Seven spin-polarized electrons on Haldane's sphere at 2l = 18 with V₃ repulsion

N = 7 spin-polarized electrons share the 19 orbitals of one Landau level on a sphere, a finite shell with l = 9. That is the value 2l = 3 N − 3 of Laughlin's ν = 1/3 state. With n_m the number of pairs of angular momentum 2l − m (m odd), and Haldane's pseudopotentials V_m as coefficients,
H = n₃.
Bound the ground-state energy E.

Bounds are rounded outwards (lower ones down, upper ones up). Gaps come from the printed numbers.

The 9 numbers n_m ≥ 0 sum to 21. Spread evenly over the pair states they give 3.807, the mean energy of all 50,388 states. The occupations 1100000000011101100 of the L_z orbitals give E ≤ 1.901. An unrestricted determinant (90 ms) gives E ≤ 1.631. The best vector in 1,656 occupation states (60 ms) gives E ≤ 0.897. Gaps to the best upper bound are given as shares of the 2.910 gained below that mean.

Minimizing ⟨H⟩ over mean n_m, under conditions that every state obeys, bounds E from below. The rank-k density multipole has the square G_k = 7 + 2 Σ R_k(m) n_m ≥ 0, where the 6j symbol in R_k(m) = 19(−1)^m{9 9 18−m; 9 9 k} makes it a polynomial in x = (18 − m)(19 − m)/180 − 1: R₁ = x, R₂ = (180 x² + x − 60)/119.
The G_k with k ≤ 8 leave the bound at the trivial 0. So does the full linear program, which leaves a gap of 31%.

For cubic O, O†O + OO† has no three-body part, so it constrains the n_m too. Its positivity for O = a†a†a† (T1: 23 blocks up to 3×3, 30 ms) leaves the bound as it is. Adding O = a†a†a (T2: 27 blocks up to 9×9, 60 ms) leaves the bound as it is. In all, 0.000 ≤ E ≤ 0.897. The lower bound doesn't even rule out a zero-energy state.

The mean n_m at each optimum, and the structure factor from all the unrounded n_m (uncertified):
m | x | spread evenly | linear program | best trial
1 | 0.70 | 4.30 | 6.00 | 3.40
3 | 0.33 | 3.81 | 0 | 0.90
5 | 0.01 | 3.32 | 1.72 | 5.78
7 | −0.27 | 2.82 | 3.06 | 2.40
9 | −0.50 | 2.33 | 4.84 | 4.25
11 | −0.69 | 1.84 | 0 | 1.80
13 | −0.83 | 1.35 | 5.38 | 1.09
15 | −0.93 | 0.86 | 0 | 1.25
17 | −0.99 | 0.37 | 0 | 0.13
G_k/7 for k = 1, …, 12, linear program: 0, 1.47, 1.32, 0, 0.31, 0, 1.05, 0.36, 0.99, 1.47, 0.16, 1.35.
Best trial: 0.01, 0.48, 1.25, 0.90, 0.55, 0.46, 0.54, 0.93, 1.46, 0.76, 0.48, 0.53.

With the same H and other fluxes:
2l | E ≥ | E ≤
16 | 0.532 | 1.476
17 | 0.102 | 1.184
18 | 0.000 | 0.897
19 | 0.000 | 0.721
The cusp E(17) + E(19) − 2E(18) lies between −1.692 and 1.905, which leaves its sign open.